The mixture A₅B₅ in a three-dimensional trap, with Coulomb forces

Five bosons A of mass 4 and five bosons B of mass 1 move in ℝ³, each with p²/2m + ½mx² (ħ = ω = 1). A pair at distance r has V = 0.1/r for AA, V = 0.1/r for AB and V = 0.1/r for BB. E is the ground-state energy.

Bounds, including those on the pairs' levels, are rounded outwards (lower ones down, upper ones up). The gap and percentages come from the printed numbers.

The total mass is 20 + 5 = 25. Post's identity makes H − 3/2 a sum of pair terms ½wp² + ½kr² + V, with k = mm′/25 and w = (m + m′)²/(25mm′). Bazley's projection certifies their levels.
pair | number | k | w | √(wk) | first order | level ≥
AA | 10 | 16/25 | 4/25 | 0.3200 | 0.4800 + 0.1596 | 0.6306
AB | 25 | 4/25 | 1/4 | 0.2000 | 0.3000 + 0.1009 | 0.3952
BB | 10 | 1/25 | 4/25 | 0.08000 | 0.1200 + 0.0798 | 0.1915
So E ≥ 1.5 + 10 × 0.6306 + 25 × 0.3952 + 10 × 0.1915 = 19.6010.

The internal kinetic energy of A₅ and B₅ can be reshared, since any normalized mix of pᵢ − P/N, pⱼ − P′/N′ and two species' relative momentum is conjugate to r, with P and P′ their total momenta. A share s from N bosons of total mass M gives like pairs w = 4s/M, and n unlike pairs √w = Σ√(s(N − 1)²/Mn) + √((M + M′)²/25MM′n). A gives 0.8 (was 4/5) to AA and 0.2 (was 1/5) to AB; B gives 0.84 (was 4/5) to AB and 0.16 (was 1/5) to BB (0.37 s to optimize).
pair | w, rounded down | √(wk) | first order | level ≥
AA | 0.8 × 1/5 ≥ 0.16000 | 0.3200 | 0.4800 + 0.1596 | 0.6306
AB | [√(0.2 × 4/125) + √(0.84 × 16/125) + √(1/100)]² ≥ 0.25796 | 0.20316 | 0.3047 + 0.1001 | 0.3993
BB | 0.16 × 4/5 ≥ 0.12800 | 0.07155 | 0.1073 + 0.0844 | 0.1817
Now E ≥ 1.5 + 10 × 0.6306 + 25 × 0.3993 + 10 × 0.1817 = 19.6055.

From above take exp(−½Σar²), with a = 0.55 for AA, 0.14 for AB and 0.029 for BB. A pair has ⟨r²⟩ = (3/2)R and ⟨1/r⟩ = 2/√(πR), where R is its resistance in a network of conductances a. Modes within A have stiffness 5 × 0.55 + 5 × 0.14 = 3.45 and within B have stiffness 5 × 0.14 + 5 × 0.029 = 0.845. Energies are rounded up.
pair | R | (3/4)a(1/m + 1/m′) | (3/4)kR | ⟨V⟩ | all such pairs
AA | 2/3.45 ≈ 0.57971 | 0.20625 | 0.27827 | 0.14821 | 6.32730
AB | (4/5)/3.45 + (4/5)/0.845 + 1/3.500 ≈ 1.46434 | 0.13125 | 0.17573 | 0.09325 | 10.00575
BB | 2/0.845 ≈ 2.367 | 0.04350 | 0.07101 | 0.07335 | 1.87860
With the centre of mass, E ≤ 19.7117.

So 19.6055 ≤ E ≤ 19.7117. The gap 0.1062 is 2.3% of the trial state's Σ|⟨V⟩| = 4.55, and resharing closed 4% of Post's. Gaussians of the unrounded widths overshoot the reshared levels by totals of 0.0288 for AA, 0.0450 for AB and 0.0322 for BB, leaving 0.0002 for the trial state's extra kinetic energy and rounding.

Scaling every V gives:
V for AB | A's share to AB | Post | reshared | upper
0.02/r | 0.2 | 15.967 | 15.967 | 15.975
0.4/r | 0.2 | 30.869 | 30.872 | 32.014